Certified bond orders and spin correlations of a ring of 7 sites in the attractive Hubbard model

The seven sites have one orbital each, and the seven bonds are 1–2–…–7 and 1–7. The Hamiltonian is H = −t Σ hᵢⱼ + U Σ nᵢ↑nᵢ↓, where hᵢⱼ = Σσ (c†ᵢσ cⱼσ + h.c.) hops along a bond. Here t = 1 and U = −2, so energies are in units of t.

Consider the lowest state of this finite lattice model with seven electrons and total spin S = Sᶻ = 1/2, or the equal mixture if there are several. We bound its expectation values of four local operators X, such as h₁₂, n₁↑n₁↓ and S₁·S₂. A bond's order is ⟨hᵢⱼ⟩/2.

Bounds are rounded outwards (lower ones down, upper ones up). Ratios and percentages come from the printed numbers.

The one-electron levels are −2, −1.247 (twice), 0.445 (twice) and 1.802 (twice), so seven free electrons leave an open shell, with one in the two orbitals at 0.445. A Lanczos vector of spin 1/2 over 1225 determinants shows that the lowest doublet has ⟨H⟩ ≤ −12.4331, against −12.0412 for the best determinant found, a correlation energy of 0.3919. So that doublet's ⟨X⟩ lies between the least and greatest values over all moments that obey its ceiling on ⟨H⟩, make ⟨A†B⟩ a positive semidefinite matrix, and have ⟨A†Z⟩ = 0 for Z = Σnᵢ − 7 and the total Sᶻ − 1/2 and S⁺. They are also invariant under the 14 permutations of the sites that preserve H. A and B run over 1, cᵢσ, nᵢ, nᵢ↑nᵢ↓, cᵢ↑cᵢ↓ and the spins Sᵢ and the families below, together with adjoints, spin-rotated images and i ↔ j.

level | added | moments | ⟨H⟩ ≥ | room under the ceiling | room/correlation energy | seconds for all X
1 | nᵢ↓cᵢ↑ on the 7 sites | 45 | −12.9108 | 0.4777 | 122% | 0.5
2 | c†ⱼ↓cᵢ↑cᵢ↓ on the 7 bonds; nᵢcⱼ↑ on the 7 bonds; c†ᵢσ cⱼσ′ and cᵢσ cⱼσ′ on the 7 bonds | 190 | −12.6334 | 0.2003 | 51% | 1.8
3 | c†ₖ↓cᵢ↑cᵢ↓ on the 7 pairs i, k two bonds apart; nᵢcₖ↑ on the 7 pairs i, k two bonds apart; Sᶻᵢcⱼ↑ + S⁻ᵢcⱼ↓ on the 7 bonds; the spin-½ parts of c†cc, one factor per site, on the 7 connected triples | 746 | −12.4915 | 0.0584 | 15% | 33
4 | stationarity conditions, ⟨[H, A†B]⟩ = 0, true of any eigenstate, for A and B of the form cᵢ↑ or nᵢ↓cᵢ↑ | 746 | −12.4904 | 0.0573 | 15% | 30

Each end of each interval on ⟨X⟩ has its own verified certificate.

X | level 1 | level 2 | level 3 | level 4 | symmetry-averaged trial state
h₁₂ | [0.99, 1.22] | [1.050, 1.207] | [1.099, 1.190] | [1.129, 1.171] | 1.159
n₁↑n₁↓ | [0.281, 0.393] | [0.284, 0.364] | [0.2933, 0.3383] | [0.3027, 0.3234] | 0.3087
S₁·S₂ | [−0.23, 0.17] | [−0.142, −0.041] | [−0.1087, −0.0702] | [−0.0999, −0.0822] | −0.0903
S₁·S₃ | [−0.23, 0.17] | [−0.058, 0.060] | [−0.036, 0.020] | [−0.035, 0.019] | −0.0002

Stationarity narrows the intervals by 4% for S₁·S₃ up to 54% for S₁·S₂.

A worse trial state raises the ceiling. At level 3 the interval for h₁₂ then grows like this:

ceiling raised by | room | interval | width/√room
0 | 0.0584 | [1.099, 1.190] | 0.38
0.06 | 0.1184 | [1.073, 1.202] | 0.37
0.2 | 0.2584 | [1.026, 1.215] | 0.37
0.9 | 0.9584 | [0.861, 1.221] | 0.37

From the first row to the third, the width goes as the room to the power 0.49, near the ½ expected if the least energy at fixed ⟨X⟩ is quadratic in ⟨X⟩.